Handy–Bessis bounds for the Cornell potential −5/r + r (three dimensions, ℓ = 3)

A particle in three dimensions has H = p² + V(r), with V = −5/r + r and ħ = 2m = 1. Its angular momentum is ℓ = 3. Bound the lowest level of this sector, E₀.

Bounds, including derived ones, are rounded outwards (lower ones down, upper ones up). Widths and widening factors come from the printed numbers.

The reduced radial function u obeys −u″ + Uu = Eu, with U = 12r⁻² − 5r⁻¹ + r, and vanishes at the origin like r⁴. The lowest state has no node, so μₜ = ∫rᵗ Gu dr, with G = r⁴, are the moments of a positive measure. For a test function Gh, (H − E)Gh = GR with
  R = −h″ − 8r⁻¹h′ + (r − 5r⁻¹ − E)h.
At E = E₀, ∫GRu dr = 0. Taking h = rᵗ gives
  μₜ₊₁ − Eμₜ − 5μₜ₋₁ − t(t + 7)μₜ₋₂ = 0
With μ₀ = 1, in terms of E and μ₁,
  μ₋₁ = −0.2E + 0.2μ₁
  μ₂ = 5 − 1.6E + 1.6μ₁ + Eμ₁
  μ₃ = 18 + 5E − 1.6E² + 5μ₁ + 1.6Eμ₁ + E²μ₁
  μ₄ = 25 + 10E + 5E² − 1.6E³ + 38μ₁ + 10Eμ₁ + 1.6E²μ₁ + E³μ₁
  μ₅ = 310 − 20.4E + 2E² + 5E³ − 1.6E⁴ + 95.4μ₁ + 90Eμ₁ + 15E²μ₁ + 1.6E³μ₁ + E⁴μ₁

Their Hankel matrix must be positive, also when weighted by r⁻¹. For instance,
  μ₂ − μ₁² = 5 − 1.6E + 1.6μ₁ + Eμ₁ − μ₁² ≥ 0
  μ₁μ₃ − μ₂² = −25 + 16E − 2.56E² + 2μ₁ + 0.12Eμ₁ + 1.6E²μ₁ + 2.44μ₁² − 1.6Eμ₁² ≥ 0
Where that fails, some h has R > 0, which the integral above forbids at E₀. At E = 3.24,
  h = r⁷ + 1000r⁶ − 37000r⁵ + 565000r⁴ − 4610000r³ + 21287000r² − 52930000r + 55590000
  h′ = 7r⁶ + 6000r⁵ − 185000r⁴ + 2260000r³ − 13830000r² + 42574000r − 52930000
  h″ = 42r⁵ + 30000r⁴ − 740000r³ + 6780000r² − 27660000r + 42574000
  R = r⁸ + 996.76r⁷ − 40245r⁶ + 679782r⁵ − 6333600r⁴ + 35618400r³ − 123709880r² + 258948200r − 298627600 + 145490000r⁻¹
R is positive for r > 0, with minimum 1600 at r ≈ 5.75. As h > 0 too, the local energy E + R/h exceeds E, and E₀ > 3.24 (Barta).
At E = 4,
  h = r⁷ + 1000r⁶ − 30000r⁵ + 330000r⁴ − 1460000r³ + 200000r² + 17670000r − 39070000
  h′ = 7r⁶ + 6000r⁵ − 150000r⁴ + 1320000r³ − 4380000r² + 400000r + 17670000
  h″ = 42r⁵ + 30000r⁴ − 600000r³ + 3960000r² − 8760000r + 400000
  R = r⁸ + 996r⁷ − 34005r⁶ + 444902r⁵ − 2708000r⁴ + 6190000r³ + 9650000r² − 66950000r + 64330000 + 53990000r⁻¹
R is positive for r > 0, with minimum 5000 at r ≈ 5.78. Here h changes sign at r ≈ 5.06. Kept only where h < 0, so that hR < 0, the test function is a trial state of energy below E, so E₀ < 4.
The table has the best bounds found as more moments are used, each with an exactly checked h. Diagonalization guides the search for E. The interval's width is relative to the first excitation energy in this sector, E₁ − E₀ ≈ 1.52.

moments up to | matrix size | E₀ | width | seconds
r² | 2 | none | — | 0.01
r⁴ | 3 | [−1.04, 5.76] | 4.5 | 0.03
r⁶ | 4 | [2.69, 4.29] | 1.1 | 0.03
r⁸ | 5 | [3.25, 3.82] | 0.38 | 0.03
r¹⁰ | 6 | [3.294, 3.39] | 0.063 | 0.04
r¹² | 7 | [3.3025, 3.3108] | 0.0055 | 0.06
r¹⁴ | 8 | [3.3048, 3.3081] | 0.0022 | 0.07
r¹⁶ | 9 | [3.30732, 3.30757] | 1.6×10⁻⁴ | 0.09
r²⁰ | 11 | [3.3074734, 3.307481] | 5.0×10⁻⁶ | 0.1
r²⁴ | 13 | [3.30747502, 3.30747525] | 1.5×10⁻⁷ | 0.2

With moments up to r¹⁰: leaving out the matrix weighted by r⁻¹ widens the interval to [3.289, 3.46], by a factor of 1.8. Any positive factor may multiply both the measure and the test function, which changes the recursion. With moments up to r¹⁰, and factors scaled to the diagonalized state's size:

factor | E₀ | width
exp(−0.6r) | [3.301, 3.3084] | 0.0049
exp(−1.6r) | [3.30720, 3.30753] | 2.2×10⁻⁴
exp(−4r) | [3.25, 3.333] | 0.055

With the factor exp(−1.6r),
  R = −h″ + (3.2 − 8r⁻¹)h′ + (r − 2.56 + 7.8r⁻¹ − E)h
  μₜ₊₁ − [2.56 + E]μₜ + 0.2(16t + 39)μₜ₋₁ − t(t + 7)μₜ₋₂ = 0
At E = 3.298,
  h = r⁵ + 200r⁴ − 2440r³ + 7000r² + 2700r + 10000
  h′ = 5r⁴ + 800r³ − 7320r² + 14000r + 2700
  h″ = 20r³ + 2400r² − 14640r + 14000
  R = r⁶ + 194.142r⁵ − 3587.8r⁴ + 25353.52r³ − 89562r² + 166783.4r − 154880 + 56400r⁻¹
R is positive for r > 0, with minimum 19 at r ≈ 2.79. Also h > 0, so E₀ > 3.298.
At E = 3.34,
  h = r⁵ − 30r⁴ + 290r³ − 660r² − 1080r − 800
  h′ = 5r⁴ − 120r³ + 870r² − 1320r − 1080
  h″ = 20r³ − 360r² + 1740r − 1320
  R = r⁶ − 35.9r⁵ + 490.8r⁴ − 3049r³ + 9180r² − 12500r + 4720 + 2400r⁻¹
R is positive for r > 0, with minimum 6.9 at r ≈ 3.71. Here h changes sign at r ≈ 5.83, so E₀ < 3.34.

moments up to | E₀ with this factor | width | seconds
r² | ≥ 3.05 | — | 0.02
r⁴ | [3.13, 3.37] | 0.16 | 0.04
r⁶ | [3.300, 3.330] | 0.020 | 0.04
r⁸ | [3.3061, 3.3088] | 0.0018 | 0.05
r¹⁰ | [3.30720, 3.30753] | 2.2×10⁻⁴ | 0.05
r¹² | [3.3074715, 3.307512] | 2.7×10⁻⁵ | 0.07
r¹⁴ | [3.3074722, 3.3074759] | 2.4×10⁻⁶ | 0.08
r¹⁶ | [3.30747514, 3.30747537] | 1.5×10⁻⁷ | 0.1

Together, these bounds put E₀ in [3.30747514, 3.30747525].

Perturbation theory about the Coulomb potential −12.8/r, whose lowest state is r⁴ exp(−1.6r), multiplies that state by 1 + h₁ + h₂ + …, with
  h₁ = (156r − 25r²)/160
  h₂ = (2102631r² − 698800r³ + 60000r⁴)/4915200
Its partial sums, of the terms as rounded, compare with the best bounds on E₀ as follows.

order | energy term | sum | (sum − nearer bound)/(E₁ − E₀)
0 and 1 | 3.3725 | 3.3725 | 0.043
2 | ≈ −0.0951 | 3.2774 | −0.020
3 | ≈ 0.0524 | 3.3298 | 0.015
4 | ≈ −0.0515 | 3.2783 | −0.019
5 | ≈ 0.0843 | 3.3626 | 0.036
6 | ≈ −0.1788 | 3.1838 | −0.081

Let E* be the lowest level for ℓ = 4. With test functions r⁵ exp(−1.6r) h,
  R = −h″ + (3.2 − 10r⁻¹)h′ + (r − 2.56 + 11r⁻¹ − E)h
  μₜ₊₁ − [2.56 + E]μₜ + 0.2(16t + 55)μₜ₋₁ − t(t + 9)μₜ₋₂ = 0
  μ₋₁ = (64 + 25E − 25μ₁)/275
  μ₂ = (−3265 + 250E + 454μ₁ + 275Eμ₁)/275
  μ₃ = (−57710 − 65625E + 6250E² − 90569μ₁ + 28950Eμ₁ + 6875E²μ₁)/6875
At E = 4.32,
  h = r⁵ + 600r⁴ − 8200r³ + 30000r² − 11300r + 31500
  h′ = 5r⁴ + 2400r³ − 24600r² + 60000r − 11300
  h″ = 20r³ + 7200r² − 49200r + 60000
  R = r⁶ + 593.12r⁵ − 12301r⁴ + 100626r³ − 417820r² + 926444r − 1037180 + 459500r⁻¹
R is positive for r > 0, with minimum 73 at r ≈ 3.32. Also h > 0, so E* > 4.32.
At E = 4.43,
  h = r³ + 20r² − 175r + 120
  h′ = 3r² + 40r − 175
  h″ = 6r + 40
  R = r⁴ + 13.01r³ − 294.2r² + 1655.25r − 3763.8 + 3070r⁻¹
R is positive for r > 0, with minimum 4.2 at r ≈ 4.33. Here h changes sign at r ≈ 0.753 and 5.97, so E* < 4.43.
Moments up to r¹⁶ put E* in [4.33177198, 4.33177242], and E* − E₀ in [1.02429673, 1.02429728].